An electron and a repulsive charge in a spherical cavity: local-energy bounds

In effective atomic units, H = −½∇² + 1/r acts in the 3D continuum region r < 6, with ψ = 0 at r = 6. Bound E, the lowest level with ℓ = 1, from both sides. Levels are counted within that sector.

Bounds, including intermediate ones, are rounded outwards (lower ones down, upper ones up). Gaps and shortfalls come from the printed numbers.

Since 1/r ≥ 1/6, and the lowest level without it is at least 0.2804, E ≥ 0.4470.

Put r = 6x and write the radial function as r f(x). On 0 < x < 1,
  Hf = [−x f″ − 4f′ + 12f]/(72x).
The boundary condition is f(1) = 0. If f > 0 inside, E lies between the extremes of the local energy e = Hf/f (Barta). For e to stay finite, f needs f′(0) = 3f(0) (the cusp) and f″(1) = −4f′(1).

For f = a₀ + a₁x + a₂x² + a₃x³ that means 3a₀ − a₁ = 0, a₀ + a₁ + a₂ + a₃ = 0 and 2a₁ + 5a₂ + 9a₃ = 0, so f = 2 + 6x − 15x² + 7x³ = (1 − x)(2 + 8x − 7x²). Then e = (37 − 14x)/(24 + 96x − 84x²), which is least near x = 0.72 and greatest at x = 0, so 0.542 ≤ E ≤ 37/24.

Degree 4 allows:
  f = (1 − x)(1 + 4x + 4x² − 6x³) = 1 + 3x − 10x³ + 6x⁴,
  f′ = 3 − 30x² + 24x³,
  f″ = −60x + 72x²,
  72x·Hf = 36x + 180x² − 288x³ + 72x⁴,
  e = (1 + 6x − 2x²)/(2 + 8x + 8x² − 12x³).
Expand both polynomials in x^j(1 − x)^(3 − j):
j | numerator | denominator | ratio
0 | 1 | 2 | 0.500
1 | 9 | 14 | 0.643
2 | 13 | 30 | 0.433
3 | 5 | 6 | 0.833
The denominators are positive, so f has no other zero and e is a weighted mean of the ratios. Rows 2 and 3, rounded outwards, prove 0.433 ≤ E ≤ 0.834.

Degree 9 does better:
  f = (1 − x)(10 + 40x + 35x² − 38x³ − 58x⁴ − 7x⁵ + 75x⁶ − 37x⁷ + 4x⁸) = 10 + 30x − 5x² − 73x³ − 20x⁴ + 51x⁵ + 82x⁶ − 112x⁷ + 41x⁸ − 4x⁹,
  f′ = 30 − 10x − 219x² − 80x³ + 255x⁴ + 492x⁵ − 784x⁶ + 328x⁷ − 36x⁸,
  f″ = −10 − 438x − 240x² + 1020x³ + 2460x⁴ − 4704x⁵ + 2296x⁶ − 288x⁷,
  72x·Hf = 410x + 1254x² − 316x³ − 2280x⁴ − 3816x⁵ + 8824x⁶ − 4952x⁷ + 924x⁸ − 48x⁹,
  e = (205 + 832x + 674x² − 466x³ − 2374x⁴ + 2038x⁵ − 438x⁶ + 24x⁷)/(360 + 1440x + 1260x² − 1368x³ − 2088x⁴ − 252x⁵ + 2700x⁶ − 1332x⁷ + 144x⁸).
Expand both polynomials in x^j(1 − x)^(8 − j):
j | numerator | denominator | ratio
0 | 205 | 360 | 0.56944
1 | 2472 | 4320 | 0.57222
2 | 12238 | 21420 | 0.57134
3 | 32530 | 56592 | 0.57482
4 | 48876 | 85572 | 0.57117
5 | 41962 | 73476 | 0.57110
6 | 20094 | 34956 | 0.57484
7 | 4944 | 8640 | 0.57222
8 | 495 | 864 | 0.57292
Rows 0 and 6 prove 0.56944 ≤ E ≤ 0.57484. Subdivision sharpens that to 0.56944 ≤ E ≤ 0.57297, with e least at x = 0.

The next level in the sector is Δ ≈ 0.633 higher. Polynomials fitted to flatten e about a numerical solution's energy, checked exactly, give:
degree | lower | upper | gap/Δ | seconds
5 | 0.51 | 0.64 | 0.21 | 0.008
7 | 0.5701 | 0.5754 | 0.0084 | 0.01
9 | 0.57253 | 0.57270 | 2.7e-4 | 0.02
11 | 0.5726121 | 0.5726155 | 5.4e-6 | 0.02
14 | 0.5726137970 | 0.5726137983 | 2.1e-9 | 0.02

At E ≈ 0.5726 the eigenfunction's series begins 1 + 3x − 0.523x² − 7.22x³ − 2.32x⁴ + 6.74x⁵, and f/10 begins 1 + 3x − 0.5x² − 7.3x³ − 2x⁴ + 5.1x⁵. The printed f of degree 9 has ⟨r⟩ ≈ 3.823, against 3.822 for the eigenfunction (both uncertified). Its bounds are 0.0056 Δ apart, while its mean energy is only 8.9e-8 Δ above E (from unrounded values). The comparison bound falls short of the best upper bound by 0.20 Δ (potential's minimum).

Local-energy bounds on the lowest level at four values of ℓ:
ℓ | lower | upper
0 | 0.47893 | 0.47894
1 | 0.57261 | 0.57262
2 | 0.72700 | 0.72701
3 | 0.92750 | 0.92751
So E lies above the lowest level of ℓ = 0, and below every level of ℓ = 2 and 3.